Cutting 1,1′-binaphthyl into fragments: lower bounds in the extended Hubbard model

The molecule is C₂₀H₁₄, with the SMILES c1ccc2c(-c3cccc4ccccc34)cccc2c1. Its 20 carbons, numbered in that order, have one π orbital each, and the 23 bonds are 1–2–…–15, 16–17–18–19–20, 1–20, 4–19, 5–16, 6–15 and 10–15. The Hamiltonian is H = −t Σ hᵢⱼ + U Σ nᵢ↑nᵢ↓ + V Σ (nᵢ − 1)(nⱼ − 1), where hᵢⱼ = Σσ (c†ᵢσ cⱼσ + h.c.) hops along a bond. Here t = 1, U = 4 and V = 1 on the bonds, so energies are in units of t.

We bound E₀, the lowest energy of this finite lattice model with 20 π electrons, using interacting pieces of at most six atoms.

Bounds are rounded outwards (lower ones down, upper ones up). Gaps and percentages come from the printed numbers.

From above, the best determinant found, which breaks spin symmetry with |n↑ − n↓| up to 0.64, gives −13.130 and a matrix-product state of bond dimension 300 gives E₀ ≤ −15.373, with a hopping energy of −24.4. For a lower bound, put xᵢ = nᵢ − 1 and qᵢ = xᵢ²/2. Since Σxᵢ = 0, the on-site terms equal 4Σqᵢ. If H is cut into pieces, E₀ is at least the sum of their lowest eigenvalues, each taken over all electron numbers N and spins S (Anderson's bound).

Start with the stars (an atom and its neighbours). Each term is shared equally among those of the 20 pieces that contain it. Like pieces share a row.

piece | how many | N, S | energy ≥
−(1/2)(h₁₂ + h₂₃) + (4/3)(q₁ + q₂ + q₃) + (1/2)(x₁x₂ + x₂x₃) | 6 | 3, 1/2 | −0.9554
−(1/2)(h₁,₂₀ + h₁₉,₂₀) + (4/3)(q₁ + q₂₀) + q₁₉ + (1/2)(x₁x₂₀ + x₁₉x₂₀) | 8 | 3, 1/2 | −0.9948
−(1/2)(h₃₄ + h₄₅ + h₄,₁₉) + (4/3)q₃ + q₄ + q₅ + q₁₉ + (1/2)(x₃x₄ + x₄x₅ + x₄x₁₉) | 4 | 4, 1 | −1.3446
−(1/2)(h₄,₁₉ + h₁₈,₁₉ + h₁₉,₂₀) + q₄ + q₁₉ + (4/3)(q₁₈ + q₂₀) + (1/2)(x₄x₁₉ + x₁₈x₁₉ + x₁₉x₂₀) | 2 | 4, 1 | −1.3126

So E₀ ≥ −6×0.9554 − 8×0.9948 − 4×1.3446 − 2×1.3126 = −21.6944. The pieces' ground states disagree: ⟨h₃₄⟩ is 1.02 in {3, 4, 5, 19} but 1.42 in {2, 3, 4} (the symmetry-averaged trial state has 0.96), and ⟨q₄⟩ is 0.105 in {4, 5, 6, 16} but 0.220 in {3, 4, 5, 19} (the trial state has 0.166). Moving a little of a term to the piece where it contributes the higher energy raises the sum.

The next table tunes the shares, then adds a free-electron piece that spans the whole graph (its minimum is −Σ|one-electron levels|), and then lets overlapping pieces trade terms Sᵢ·Sⱼ, xᵢxⱼ and longer hops that cancel in the sum. A linking piece is a bond that those rings miss, with its neighbours if that makes at most six.

pieces | how many | atoms in each | equal | tuned | free piece | trades | gap/hopping energy | seconds
bonds | 23 | 2 | −38.38 | −38.28 | −25.61 | −25.61 | 42% | 2.6
stars | 20 | 3–4 | −21.70 | −18.61 | −18.61 | −18.51 | 13% | 3.3
connected triples | 32 | 3 | −23.97 | −21.32 | −20.14 | −20.05 | 19% | 5.6
hexagons with linking pieces | 5 | 6 | −18.93 | −18.29 | −17.91 | −17.66 | 9.4% | 11
connected sets of four | 52 | 4 | −24.17 | −18.13 | −18.13 | −17.35 | 8.1% | 31
bonds with all their neighbours | 23 | 4–6 | −21.42 | −17.84 | −17.84 | −16.88 | 6.2% | 38

For the bonds with all their neighbours, the three steps remove 59%, 0% and 16% of the equal shares' gap. The connected sets of four end above the hexagons with linking pieces, although the latter have up to six atoms.

Here is a whole certificate on the hexagons with linking pieces, with the shares from the column “trades” rounded. Copies are images under the twofold symmetry of H. A piece's slack is its mean in the symmetry-averaged trial state less its bound.

piece | copies | N, S | energy ≥ | slack
−(h₁₂ + h₁,₂₀ + h₂₃) − 0.1(h₁₄ + h₂,₁₉) − 0.7(h₃₄ + h₁₉,₂₀) − 0.4h₄,₁₉ + 4(q₁ + q₂ + q₃ + q₂₀) + 2.2q₄ + 2q₁₉ + x₁x₂ + x₁x₂₀ + x₂x₃ + x₃x₄ + x₁₉x₂₀ + 0.4x₄x₁₉ | 2 | 6, 0 | −3.341 | 0.366
−0.5(h₄₅ + h₆,₁₅) − 0.1h₄,₁₅ − h₅₆ − 0.6(h₅,₁₆ + h₆₇) + 0.9(q₄ + q₁₅) + 4(q₅ + q₆) + 0.3(q₇ + q₁₆) + 1.3(x₄x₅ + x₆x₁₅) + x₅x₆ + 0.5(x₅x₁₆ + x₆x₇) + 0.4(S₄·S₅ + S₄·S₁₆ + S₆·S₁₅ + S₇·S₁₅) + 0.2(S₅·S₁₆ + S₆·S₇) | 1 | 6, 0 | −2.560 | 0.530
−0.2(h₄₅ + h₄,₁₉) − 0.1(h₄,₁₇ + h₁₆,₁₉) − 0.4h₅,₁₆ − (h₁₆,₁₇ + h₁₇,₁₈) − 0.7h₁₈,₁₉ + 0.9q₄ + 3.7q₁₆ + 4(q₁₇ + q₁₈) + 2q₁₉ − 0.3x₄x₅ + 0.6x₄x₁₉ + 0.5x₅x₁₆ + x₁₆x₁₇ + x₁₇x₁₈ + x₁₈x₁₉ − 0.4(S₄·S₅ + S₄·S₁₆) − 0.2S₅·S₁₆ | 2 | 5, 1/2 or 7, 1/2 | −2.319 | 0.313
0.1(h₁₄ + h₂,₁₉ + h₄,₁₅ + h₄,₁₇ + h₇,₁₀ + h₈,₁₅ + h₁₀,₁₃ + h₁₂,₁₅ + h₁₆,₁₉) − 0.3(h₃₄ + h₄₅ + h₆,₁₅ + h₉,₁₀ + h₁₀,₁₁ + h₁₄,₁₅ + h₁₈,₁₉ + h₁₉,₂₀) − 0.4(h₄,₁₉ + h₁₀,₁₅) | 1 | free | −3.929 | 0.547

So E₀ ≥ −2×3.341 − 2.560 − 2×2.319 − 3.929 = −17.809. The slacks of all copies add up to 2.435, which is this certificate's gap up to rounding, and 30% of that lies in the piece on {1, 2, 3, 4, 19, 20} and its image. The best entry in the table of all the cuts gives −16.88 ≤ E₀ ≤ −15.373.